Choosing N-representability conditions beyond P, Q and G: 7 electrons in 6 orbitals of the radical cation of thioacetaldehyde

C₂H₄S⁺, the radical cation of thioacetaldehyde (SMILES CC=S, with its heavy atoms numbered from the left). Its heavy atoms lie in the xy plane. Bond lengths in Å: C2–S 1.61. We keep 7 electrons in 6 atom-centred combinations of ROHF/6-31G* orbitals of the doublet, and freeze the other 24. They are 1 = sp(C2→S), 2 = sp(S→C2), 3 = s(S), 4 = pz(C2), 5 = pz(S), 6 = p(S).

H = Σ h_pq E_pq + ½ Σ (pq|rs)(E_pq E_rs − δ_qr E_ps), where E_pq = a_p†a_q + b_p†b_q, and a and b annihilate up and down electrons. Our bounds are for this finite model, defined by these rounded integrals, with h_pq = h_qp, (pq|rs) = (qp|rs) = (rs|pq) and all others zero. Repulsion integrals under 2 were replaced by their mean field. All energies are in millihartree.
h11 = −3203, h22 = −3437, h33 = −3516, h44 = −2573, h55 = −3168, h66 = −3136, h12 = −569, h13 = −69, h16 = −2, h23 = −279, h26 = 6, h45 = −136
(11|11) = 822, (11|22) = 472, (11|33) = 307, (11|44) = 607, (11|55) = 351, (11|66) = 346, (22|22) = 610, (22|33) = 467, (22|44) = 352, (22|55) = 480, (22|66) = 468, (33|33) = 576, (33|44) = 248, (33|55) = 477, (33|66) = 475, (44|44) = 608, (44|55) = 289, (44|66) = 283, (55|55) = 494, (55|66) = 431, (66|66) = 478
(12|12) = 22, (13|13) = 10, (14|14) = 69, (15|15) = 3, (16|16) = 2, (23|23) = 51, (24|24) = 4, (25|25) = 52, (26|26) = 44, (34|34) = 2, (35|35) = 92, (36|36) = 95, (45|45) = 5, (56|56) = 27
(11|12) = 40, (11|13) = −54, (11|16) = −2, (11|23) = 54, (11|45) = 4, (22|12) = 45, (22|13) = −7, (22|23) = 58, (22|45) = 12, (33|12) = −7, (33|13) = 22, (33|23) = −29, (33|45) = −6, (44|12) = 12, (44|13) = −40, (44|23) = 40, (44|36) = 2, (44|45) = −7, (55|12) = 14, (55|23) = 31, (55|45) = 4, (66|12) = 11, (66|13) = 2, (66|23) = 26, (66|45) = 2
(12|13) = −5, (12|23) = 17, (12|45) = 7, (13|23) = −16, (14|15) = 7, (14|24) = 5, (14|25) = 19, (14|34) = −7, (14|35) = 12, (15|24) = 3, (15|25) = 3, (15|35) = 3, (16|36) = 2, (23|45) = 6, (24|25) = 10, (24|35) = 9, (25|35) = 38, (26|36) = 33, (34|35) = −7

How cheaply can we bound the energy E of the lowest doublet to within 0.2? The variational 2-RDM (two-electron reduced density matrix) lower bound, or bootstrap, is a semidefinite program. Its unknowns are the one- and two-body moments (expectation values), and it minimizes ⟨H⟩ under conditions that the true state meets. The moments that it finds, the minimizer, need not be those of any state. They can be taken real, and averaged over spin rotations and the changes of orbitals' signs that leave H unchanged. For an open shell, averaging over rotations makes the program smaller but the bound weaker. We start with the sum rules ⟨N⟩ = 7, ⟨E_pq N⟩ = 7⟨E_pq⟩ and ⟨S²⟩ = ¾, and with ⟨O†O⟩ ≥ 0 for every O that removes two electrons (the P condition), adds two (Q) or moves one (G). At each step we try further conditions, going on to larger ones, up to a limit, if none gains much. We shortlist them by their results, and from that list keep the cheapest that meets the target, or else the cheapest that gains at least nine tenths as much as the best.

For orbital 1, say, α1 = a1†a1, β1 = b1†b1, α1′ = 1 − α1, n1 = E11, m1 = 2 − n1, q1 = n1 − 1, S1 is its spin, and z1 and s1 project on zero and single occupation. A configuration lists the number of electrons in each orbital. The upper bound comes from a trial state, here the lowest doublet eigenvector, at −15365.301. Its main configurations, with their weights rounded down, are 112111 29.3%, 112021 23.6%, 202021 14.2%, 022111 12.2%, 202111 10.3%, 022021 5.8%. Numbers are computed in floating point unless they are called proved. Proved bounds are rounded outwards. Unproved energies and gains can be off by 1 in their last digit, as we round them so that they add up. Working uses the printed numbers, an expectation value given without working uses the unrounded moments, and a 0 may be a small number rounded.

Step 1. P, Q and G give −15371.295, which leaves a gap of 5.994. We show a few of the moments, rounded, in units of 10⁻⁴. We mostly pick ones that differ a lot from the trial state's, or that a test below depends on.
moment | meaning | trial state | minimizer
S1·S6 | spin correlation of sp(C2→S) and p(S) | −193 | −338
S2·S6 | spin correlation of sp(S→C2) and p(S) | 181 | 353
S4·S5 | spin correlation of pz(C2) and pz(S) | −3827 | −3922
S4·S6 | spin correlation of pz(C2) and p(S) | −522 | −752
S5·S6 | spin correlation of pz(S) and p(S) | 461 | 733
E23 | an electron from s(S) to sp(S→C2) | −8 | −11
E23² | a pair from s(S) to sp(S→C2) | −234 | −368
Against the trial state, the minimizer changes the terms of H that move no electrons by −4.51. Among the others, it saves most on moving an electron from s(S) to sp(S→C2) (−0.93), then a pair from s(S) to sp(S→C2) (−0.68), then a pair from s(S) to pz(S) (−0.66).

To find the numbered tests, we scan thousands of simple inequalities at the minimizer, and pick a few that it breaks, favouring short ones with a large estimated gain. For contrast, we sometimes add one that it meets.

Erdahl's T2 condition is ⟨O†O + OO†⟩ ≥ 0 for any sum O of products of a creator followed by two annihilators. The three-body terms cancel.
(1) This tests the spins and occupations of pz(C2), pz(S) and p(S) with the T2 operators u = a6†a4a5, v = b6†a4b5 and w = b6†b4a5, writing (u,v) for ⟨u†v + vu†⟩.
(u,u) = ⟨α4α5α6′ + α4′α5′α6⟩ = ⟨¼ + ¼ q4q5 − ¼ q4q6 − ¼ q5q6 + ⅓ S4·S5 − ⅓ S4·S6 − ⅓ S5·S6⟩ = 2500 + ¼(−4639) − ¼(−9) − ¼(−33) + ⅓(−3922) − ⅓(−752) − ⅓(733) ≈ 50
(v,v) = ⟨α4β5β6′ + α4′β5′β6⟩ = ⟨¼ + ¼ q4q5 − ¼ q4q6 − ¼ q5q6 − ⅓ S4·S5 + ⅓ S4·S6 − ⅓ S5·S6⟩ = 2500 + ¼(−4639) − ¼(−9) − ¼(−33) − ⅓(−3922) + ⅓(−752) − ⅓(733) ≈ 2163
(w,w) = ⟨β4α5β6′ + β4′α5′β6⟩ = ⟨¼ + ¼ q4q5 − ¼ q4q6 − ¼ q5q6 − ⅓ S4·S5 − ⅓ S4·S6 + ⅓ S5·S6⟩ = 2500 + ¼(−4639) − ¼(−9) − ¼(−33) − ⅓(−3922) − ⅓(−752) + ⅓(733) ≈ 3153
(u,v) = ⟨a5†b6†b5a6⟩ = ⟨−⅔ S5·S6⟩ = −⅔(733) ≈ −489
(u,w) = ⟨a4†b6†b4a6⟩ = ⟨−⅔ S4·S6⟩ = −⅔(−752) ≈ 501
(v,w) = ⟨−a4†b5†b4a5⟩ = ⟨⅔ S4·S5⟩ = ⅔(−3922) ≈ −2615
For O = 8u + 5v + 3w, (O,O) = 64(50) + 25(2163) + 9(3153) + 80(−489) + 48(501) + 30(−2615) = −7870, which is impossible. The trial state gives 1302.

(2) W = 5 S4·S5 − 3 S5·S6 vanishes unless pz(S) has an unpaired electron. If only orbital 4 has one too, W ≥ −15/4, and if only 6 has, W ≥ −¾. If both have, W is ½ in the quartet and −4 or 3 in the doublets. So W ≥ −4 s5.
⟨4 s5 + 5 S4·S5 − 3 S5·S6⟩ = 4(5325) + 5(−3922) − 3(733) = −509, which is impossible. The trial state gives 285. Mixing in 509/794 ≈ 64% of the trial state would repair it, so alone it can close at most that much of the gap.

T2′ extends T2 by letting each of its two squares add its own single annihilators, on any of the same orbitals, to O.
(3) This tests the spins and occupations of pz(C2), pz(S) and p(S) with the T2′ operators u = a5E56, v = E46a4 and w = m5a6.
(u,u) = ⟨½ − ½ q5 + ½ s5 − 2 S5·S6⟩ = 4282
(v,v) = ⟨½ + ½ q4 + ½ s4 − 2 S4·S6⟩ = 7253
(w,w) = ⟨2 − 2 q5 − s5⟩ = 7015
(u,v) = ⟨−¼ − ¼ q4 + ¼ q5 + ¼ q4q5 + S4·S5⟩ = −5661
(u,w) = ⟨1 − q5 − ½ s5⟩ = 3508
(v,w) = ⟨−½ − ½ q4 + ½ q5 + ½ q4q5⟩ = −3478
For O = 7u + 5v − w, (O,O) = 49(4282) + 25(7253) + 7015 + 70(−5661) − 14(3508) − 10(−3478) = −12444, which is impossible. The trial state gives 1953.

T1 is like T2, but for products of three annihilators. Braces limit O to some orbitals. Three sets in braces give the orbitals for each of O's three factors. Doublet or quartet limits O to that spin. We can ask that a few orbitals have a positive reduced density matrix, with only the electron numbers and spins that the other orbitals can complete. Its higher moments are new unknowns, shared with any other condition on those orbitals.
A condition's cost is its number of Lagrange multipliers: one for an equation or inequality, and r(r + 1)/2 for each spin block with r rows, which makes 2034 for P, Q and G. Its least eigenvalue is that of its matrix at the current minimizer, in the moments' units, with a row for each distinct product of operators. Its gain is the rise in the bound when we add it and solve again. A density matrix has a row for each allowed state. Higher moments are chosen to make the least eigenvalue as large as possible, even where kept conditions share them.
To search for good orbitals for a type of condition, we estimate the gains of many choices, solve with up to three of the most promising, and list the best. Other candidates may just take the orbitals of a numbered test. In all we solve with 19 conditions, and list 10.
condition | cost | least eigenvalue | gain
(2) alone | 1 | – | 0.294
(1) alone | 1 | – | 0.402
quartet T1 on {1,2,3,4,5} | 55 | −11 | 0.341
T2 on {6}†{1,4}{2,3,5} | 99 | −83 | 1.222
density matrix of {4,5,6} | 104 | −10 | 0.860
(2) for every choice of orbitals | 120 | – | 0.294
(3) for every choice of orbitals | 120 | – | 0.607
T2′ on {1,2,4,5}†{6}{4,5} | 387 | −130 | 0.800
doublet T1 on {1,2,5}{2,4,5}{2,4,6} | 465 | −104 | 1.839
T1 on {1,6}{2,5}{1,3,4,5} | 484 | −104 | 2.035
We keep doublet T1 on {1,2,5}{2,4,5}{2,4,6}, and the gap falls to 4.155.

Step 2.
moment | meaning | trial state | minimizer
q6 | excess electrons in p(S) | −1 | 73
s6 | p(S) singly occupied | 9999 | 9923
S1·S2 | spin correlation of sp(C2→S) and sp(S→C2) | −4111 | −4140
S2·S6 | spin correlation of sp(S→C2) and p(S) | 181 | 245
E13 | an electron from s(S) to sp(C2→S) | 84 | 153

(4) An odd number of electrons in sp(C2→S), sp(S→C2) and s(S) leaves a net spin. With Y = q1 + q2 − m3 + 1 and T = S1 + S2 + S3, Y + 2Tz is odd, so its square is at least 1, and averaging over rotations gives 3Y² + 4T² ≥ 3.
⟨Y²⟩ = ⟨3 + 2 q1 + 2 q2 − m3 − s1 − s2 + 2 z3 + 2 q1q2 − 2 q1m3 − 2 q2m3⟩ = 30000 + 2(552) + 2(−540) − 111 − 5538 − 5535 + 2(27) + 2(−4436) − 2(14) − 2(50) = 9894
⟨T²⟩ = ⟨¾ s1 + ¾ s2 + ¾ s3 + 2 S1·S2 + 2 S1·S3 + 2 S2·S3⟩ = ¾(5538) + ¾(5535) + ¾(56) + 2(−4140) + 2(0) + 2(−12) ≈ 43
⟨3Y² + 4T² − 3⟩ = 3(9894) + 4(43) − 30000 = −146, which is impossible. The trial state gives 294. So alone it can close at most 146/440 ≈ 33% of the gap.

(5) This tests the amplitude for moving an electron from s(S) to sp(S→C2) with the T2 operators u = E62a1, v = E61a2 and w = E63a1.
(u,u) = ⟨½ + ½ q1q2 − ½ q1q6 − ½ q2q6 − 2 S2·S6⟩ = 2288
(v,v) = ⟨½ + ½ q1q2 − ½ q1q6 − ½ q2q6 − 2 S1·S6⟩ = 3293
(w,w) = ⟨½ + ½ q1 − ½ q6 − ½ q1m3 − ½ q1q6 + ½ m3q6 − 2 S3·S6⟩ = 5278
(u,v) = ⟨−¼ − ¼ q1q2 + ¼ q1q6 + ¼ q2q6 − S1·S2 + S1·S6 + S2·S6⟩ = 2739
(u,w) = ⟨½ E23 + ½ E23q1 + E63E26⟩ = −565
(v,w) = ⟨½ E13E21 − ½ E63E26⟩ = 255
For O = 7u − 6v + w, (O,O) = 49(2288) + 36(3293) + 5278 − 84(2739) + 14(−565) − 12(255) = −5108, which is impossible. The trial state gives 5597.

(6) This tests the amplitude for moving an electron from sp(C2→S) to sp(S→C2) with the T2 operators u = b2†a1a2, v = b1†a1a2 and w = b4†a1a4.
(u,u) = ⟨α1α2β2′ + α1′α2′β2⟩ = ⟨½ s2 + ⅔ S1·S2⟩ = ½(5535) + ⅔(−4140) = 7.5
(v,v) = ⟨α1β1′α2 + α1′β1α2′⟩ = ⟨½ s1 + ⅔ S1·S2⟩ = ½(5538) + ⅔(−4140) = 9
(w,w) = ⟨α1α4β4′ + α1′α4′β4⟩ = ⟨½ s4 + ⅔ S1·S4⟩ = ½(5274) + ⅔(205) ≈ 2774
(u,v) = ⟨b2†b1 − b2†b1α1 − b2†b1α2⟩ = ⟨−½ E21n2 + ½ E21m1⟩ = −½(4577) + ½(4592) = 7.5
(u,w) = ⟨−a2†b4†b2a4⟩ = ⟨⅔ S2·S4⟩ = ⅔(−228) = −152
(v,w) = ⟨−a2†b4†b1a4⟩ = ⟨−⅙ E21 − ⅙ E21q4 − ⅓ E41E24⟩ = −⅙(9765) − ⅙(−3764) − ⅓(−3010) ≈ 3.2
For O = 17u − 9v + w, (O,O) = 289(7.5) + 81(9) + 2774 − 306(7.5) + 34(−152) − 18(3.2) ≈ −1850, which is impossible. The trial state gives 7597. So alone it can close at most 1850/9447 ≈ 20% of the gap.

We solve with 17 conditions, and list 10.
condition | cost | least eigenvalue | gain
(6) alone | 1 | – | 0.050
(4) alone | 1 | – | 0.059
T2 on {6}†{1}{2,3} | 13 | −21 | 0.140
(4) for every choice of orbitals | 20 | – | 0.060
T1 on {1,2,3} | 37 | −18 | 0.465
density matrix of {1,2,3} | 104 | −1.4 | 0.684
quartet T1 | 210 | −14 | 0.271
T2′ on {1,2,6}†{1,3}{2,3} | 480 | −22 | 0.420
T1 on {1,2}{1,3,5}{2,3,4,5} | 480 | −22 | 1.156
T1 on {1,6}{2,5}{1,3,4,5} | 484 | −21 | 0.510
We keep T1 on {1,2}{1,3,5}{2,3,4,5}, and the gap falls to 2.999.

Step 3.
moment | meaning | trial state | minimizer
s6 | p(S) singly occupied | 9999 | 9966
S1·S6 | spin correlation of sp(C2→S) and p(S) | −193 | −251
S2·S6 | spin correlation of sp(S→C2) and p(S) | 181 | 239
E13 | an electron from s(S) to sp(C2→S) | 84 | 135
E53² | a pair from s(S) to pz(S) | −64 | −126

(7) While s(S) holds one electron, the other orbitals have spin 0 or 1, to make ½ in all. Then S3·S = ½(S² + S3² − (S − S3)²) is ¾ or −¼. So S3·S ≤ ¾ s3.
⟨S3·S⟩ = ⟨¾ s3 + S1·S3 + S2·S3 + S3·S4 + S3·S5 + S3·S6⟩ = ¾(34) + (−2) + (−7) + 1 + 7 + (−3) = 21.5
⟨¾ s3 − S3·S⟩ = ¾(34) − 21.5 = 4, so it holds. The trial state gives 17.2.

We solve with 20 conditions, and list 8.
condition | cost | least eigenvalue | gain
(7) for every choice of orbitals | 6 | – | 0.000
T1 on {6}{1,3}{2,3} | 34 | −22 | 0.205
density matrix of {1,2,3} | 104 | −1.0 | 0.183
quartet T1 | 210 | −0.35 | 0.004
T1 on {1,2,3,6} | 220 | −33 | 0.294
doublet T1 on {3,5}{1,2,4,5}{1,3,4,5} | 465 | −10 | 0.196
quartet T2 on {1,2,3,5}†{1,3,4,5}{2,3,4,5} | 820 | −12 | 0.360
T1 on {1,2,3,4,5} | 875 | −16 | 0.674
The last addition has cut the gain of quartet T1 from 0.271 to 0.004. We keep T1 on {1,2,3,4,5}, and the gap falls to 2.325.

Step 4.
moment | meaning | trial state | minimizer
s6 | p(S) singly occupied | 9999 | 9949
S2·S6 | spin correlation of sp(S→C2) and p(S) | 181 | 241
E13 | an electron from s(S) to sp(C2→S) | 84 | 120
E23 | an electron from s(S) to sp(S→C2) | −8 | −32
E63E16 | electrons from s(S) to p(S) and from p(S) to sp(C2→S) | 161 | 294
Against the trial state, the minimizer changes the terms of H that move no electrons by −0.51. Among the others, it saves most on moving an electron from s(S) to sp(C2→S) (−0.93), then an electron from s(S) to sp(S→C2) (−0.40), then a pair from s(S) to pz(S) (−0.38).

(8) This tests the amplitude for moving an electron from s(S) to sp(C2→S) with the T2′ operators u = E62a1, v = E61a2, w = E63a2 and x = m2a1.
(u,u) = ⟨½ + ½ q1q2 − ½ q1q6 − ½ q2q6 − 2 S2·S6⟩ = 2302
(v,v) = ⟨½ + ½ q1q2 − ½ q1q6 − ½ q2q6 − 2 S1·S6⟩ = 3274
(w,w) = ⟨½ + ½ q2 − ½ q6 − ½ q2m3 − ½ q2q6 + ½ m3q6 − 2 S3·S6⟩ = 4715
(x,x) = ⟨2 − 2 q2 − s2⟩ = 15542
(u,v) = ⟨−¼ − ¼ q1q2 + ¼ q1q6 + ¼ q2q6 − S1·S2 + S1·S6 + S2·S6⟩ = 2732
(u,w) = ⟨½ E23E12 − ½ E63E16⟩ = −271
(u,x) = ⟨½ E62 + E62m2 + ½ E62q1⟩ = −426
(v,w) = ⟨½ E13 + ½ E13q2 + E63E16⟩ = 344
(v,x) = ⟨−½ E62m2 + ½ E12E61⟩ = 262
(w,x) = ⟨½ E12E63⟩ = 72
For O = 19u − 16v + 2w + x, (O,O) = 361(2302) + 256(3274) + 4(4715) + 15542 − 608(2732) + 76(−271) + 38(−426) − 64(344) − 32(262) + 4(72) = −24384, which is impossible. The trial state gives 36450.

We solve with 14 conditions, and list 6.
condition | cost | least eigenvalue | gain
density matrix of {1,2,6} | 104 | −2.0 | 0.128
T1 on {1,2,3,6} | 220 | −28 | 0.259
density matrix of {1,2,3,6} | 846 | −1.1 | 0.978
T1 on {1,2,3,4,6} | 875 | −28 | 0.290
T2′ on {1,2,6}†{2,6}{1,3,6} | 981 | −34 | 0.303
doublet T1 on {2,3}{1,3,4,6}{1,2,4,5,6} | 1128 | −23 | 0.344
We keep the density matrix of {1,2,3,6}, and the gap falls to 1.347.

Step 5.
moment | meaning | trial state | minimizer
s6 | p(S) singly occupied | 9999 | 9967
S1·S5 | spin correlation of sp(C2→S) and pz(S) | −165 | −198
S2·S4 | spin correlation of sp(S→C2) and pz(C2) | −165 | −203
E13 | an electron from s(S) to sp(C2→S) | 84 | 96
E23 | an electron from s(S) to sp(S→C2) | −8 | −10

We solve with 12 conditions, and list 6.
condition | cost | least eigenvalue | gain
quartet T1 | 210 | −0.45 | 0.001
T1 on {1,6}{2,4,5}{4,5,6} | 370 | −12 | 0.010
density matrix of {1,2,3,4} | 846 | −0.17 | 0.502
T1 on {1,2,4,5,6} | 875 | −17 | 0.015
doublet T1 on {2,3}{1,3,4,6}{1,2,4,5,6} | 1128 | −0.88 | 0.005
T2 on {1,2,4,5}†{1,2}{2,3,4} | 1200 | −3.9 | 0.047
We keep the density matrix of {1,2,3,4}, and the gap falls to 0.845.

Step 6.
moment | meaning | trial state | minimizer
s6 | p(S) singly occupied | 9999 | 9986
S1·S6 | spin correlation of sp(C2→S) and p(S) | −193 | −222
S2·S6 | spin correlation of sp(S→C2) and p(S) | 181 | 208
E13 | an electron from s(S) to sp(C2→S) | 84 | 90
E53² | a pair from s(S) to pz(S) | −64 | −76

A triangle inequality says that the probabilities of an occupation pattern on three spin orbitals and of its opposite have a nonnegative sum.
We solve with 24 conditions, and list 12. From a long list like this one we also drop some at random, but never the best of all.
condition | cost | least eigenvalue | gain
T1 on {6}{1,4,5,6}{2,4,5,6} | 192 | −17 | 0.011
quartet T1 | 210 | −0.34 | 0.001
T1 on {2,4,5,6} | 220 | −13 | 0.005
density matrices of {1,2,5}, {1,3,5}, {1,4,5} and {4,5,6} | 416 | −1.5 | 0.029
all triangle inequalities | 440 | 4.0 | 0.000
density matrix of {1,4,5,6} | 846 | −0.54 | 0.096
doublet T1 on {4,5,6}{2,4,5,6}{1,3,4,5,6} | 1128 | −18 | 0.028
T2 on {1,2,4,5}†{1,2}{2,3,4} | 1200 | −2.3 | 0.023
doublet T1 | 2485 | −19 | 0.073
T2′ on {1,2,3,4,5}†{1,2,5}{1,2,3,4} | 7140 | −5.2 | 0.082
T2 on {1,2,3,4,5} | 9150 | −4.5 | 0.130
T2′ on {1,2,3,4,6}†{1,2,3,4,5}{1,2,3,4,5,6} | 20428 | −23 | 0.531
We keep T2′ on {1,2,3,4,6}†{1,2,3,4,5}{1,2,3,4,5,6}, and the gap falls to 0.314.

We stop here, as the conditions have grown too costly.

These six additions cost 23940, and fall short of the target. Leaving out each addition in turn would lose 0.000, 0.000, 0.008, 0.046, 0.102 and 0.531. For comparison, P, Q and G would leave 1.665 with all of T1 at a cost of 2695, or 0.241 with all of T2′ at a cost of 30201.

For the member of the multiplet with Sz = S, which S₊ annihilates, instead of the average over rotations, P, Q and G alone would cost 5772 and leave an energy gap of 2.240.

For the conditions that we kept, the Lagrange multipliers write H as a constant plus terms with nonnegative expectation values (a sum-of-squares certificate, too long to print). Rounding them and the trial state, checking in exact arithmetic and rounding the result outwards proves −15365.616 ≤ E ≤ −15365.301.
Evaluating the certificate in the trial state shows where the remaining gap is, rounded so as to add up: 0.019 in P, 0.022 in Q, 0.080 in G, 0.011 in T1 on {1,2,3,4,5}, 0.032 in the density matrix of {1,2,3,6}, 0.014 in the density matrix of {1,2,3,4} and 0.136 in T2′ on {1,2,3,4,6}†{1,2,3,4,5}{1,2,3,4,5,6}. The other conditions have under 0.001 each.